Two strictly correlated electrons in an exponential cloud with a power-law core

In continuous three-dimensional space, two electrons have a density ρ that is the sum of a part ∝ (1 + r²/4)⁻⁵, holding 0.5, and a part ∝ exp(−0.4r), holding 1.5. Pairs at distance d repel with w = 1/d. V is the least mean repulsion of any plan, a joint distribution of the two positions with density ρ.

Bounds on the repulsion are rounded outwards (lower ones down, upper ones up). Gaps come from the printed numbers.

The distance is at most r₁ + r₂, with equality on opposite sides of the centre. Its mean is therefore at most ∫rρ ≈ 0.5·1.358 + 1.5·7.5 ≈ 11.93, and as w is falling and convex, V ≥ w(∫rρ) ≥ 0.0838. Placing the second electron at −r₁ gives V ≤ ∫ρ/(4r) ≤ 0.2024. Convexity also makes it best to match small radii with large ones, since swapping partners brings two distances closer together whenever one pair has both larger radii. With N(r) the mean number within r, the optimal plan has N(r₁) = t and N(r₂) = 2 − t, for t uniform in (0, 1). The two radii meet at r = 5.10.

To bound its energy, cut t into K equal slices. Since w is convex, a pair's mean repulsion in a slice is at least w at its mean distance (Jensen), and at most the chord of w there, drawn across all distances that the positions' ranges allow (w at the least, if they are unbounded). For K = 5, with the chords from unrounded radii:
t | inner radius | outer radius | mean distance | repulsion ≥ | ≤
0 to 0.2 | 0 to 1.03 | 12.2 to ∞ | 0.7105 + 15.71 | 0.0608 | 0.0817
0.2 to 0.4 | 1.03 to 1.63 | 9.53 to 12.2 | 1.314 + 10.76 | 0.0828 | 0.0844
0.4 to 0.6 | 1.63 to 2.59 | 7.76 to 9.53 | 2.066 + 8.606 | 0.0937 | 0.0953
0.6 to 0.8 | 2.59 to 3.87 | 6.35 to 7.76 | 3.23 + 7.04 | 0.0973 | 0.0991
0.8 to 1 | 3.87 to 5.10 | 5.10 to 6.35 | 4.49 + 5.72 | 0.0979 | 0.0995

Averaging over the slices, with the last upper bound standing for V in gap/V:
K | V ≥ | V ≤ | gap/V | time
1 | 0.0838 | 0.1962 | 129% | <0.01 s
2 | 0.0854 | 0.1122 | 31% | <0.01 s
5 | 0.08650 | 0.09200 | 6.3% | 0.01 s
20 | 0.08689 | 0.08753 | 0.74% | 0.04 s
100 | 0.086947 | 0.087012 | 0.075% | 0.2 s
500 | 0.0869522 | 0.0869603 | 0.0093% | 0.9 s

The dual certificate is the Kantorovich potential u, with u′(r) = w′(r + f), where f is the partner's radius, and u(∞) = 0. Then u(r₁) + u(r₂) − w(d) is greatest on the plan, where it equals 0.1775, so V = ∫ρu − 0.1775. Uncertified values:
r | N(r) | f | w(r + f) | u(r) | u(f)
0.31 | 0.010 | 22.3 | 0.0442 | 0.1771 | 0.0445
0.56 | 0.050 | 17.1 | 0.0566 | 0.1765 | 0.0576
0.89 | 0.150 | 13.31 | 0.0704 | 0.1751 | 0.0728
1.3 | 0.298 | 10.73 | 0.0831 | 0.1727 | 0.0879
1.8 | 0.445 | 9.086 | 0.0919 | 0.1688 | 0.1006
2.6 | 0.601 | 7.756 | 0.0966 | 0.1616 | 0.1124
3.6 | 0.758 | 6.635 | 0.0977 | 0.1522 | 0.1231
4.5 | 0.902 | 5.70 | 0.0980 | 0.1435 | 0.1320
5.4 | 1.049 | 4.798 | 0.0981 | 0.1349 | 0.1407
7 | 1.296 | 3.26 | 0.0975 | 0.1196 | 0.1554
9.5 | 1.597 | 1.64 | 0.0898 | 0.0971 | 0.1701
13 | 1.837 | 0.927 | 0.0718 | 0.0743 | 0.1750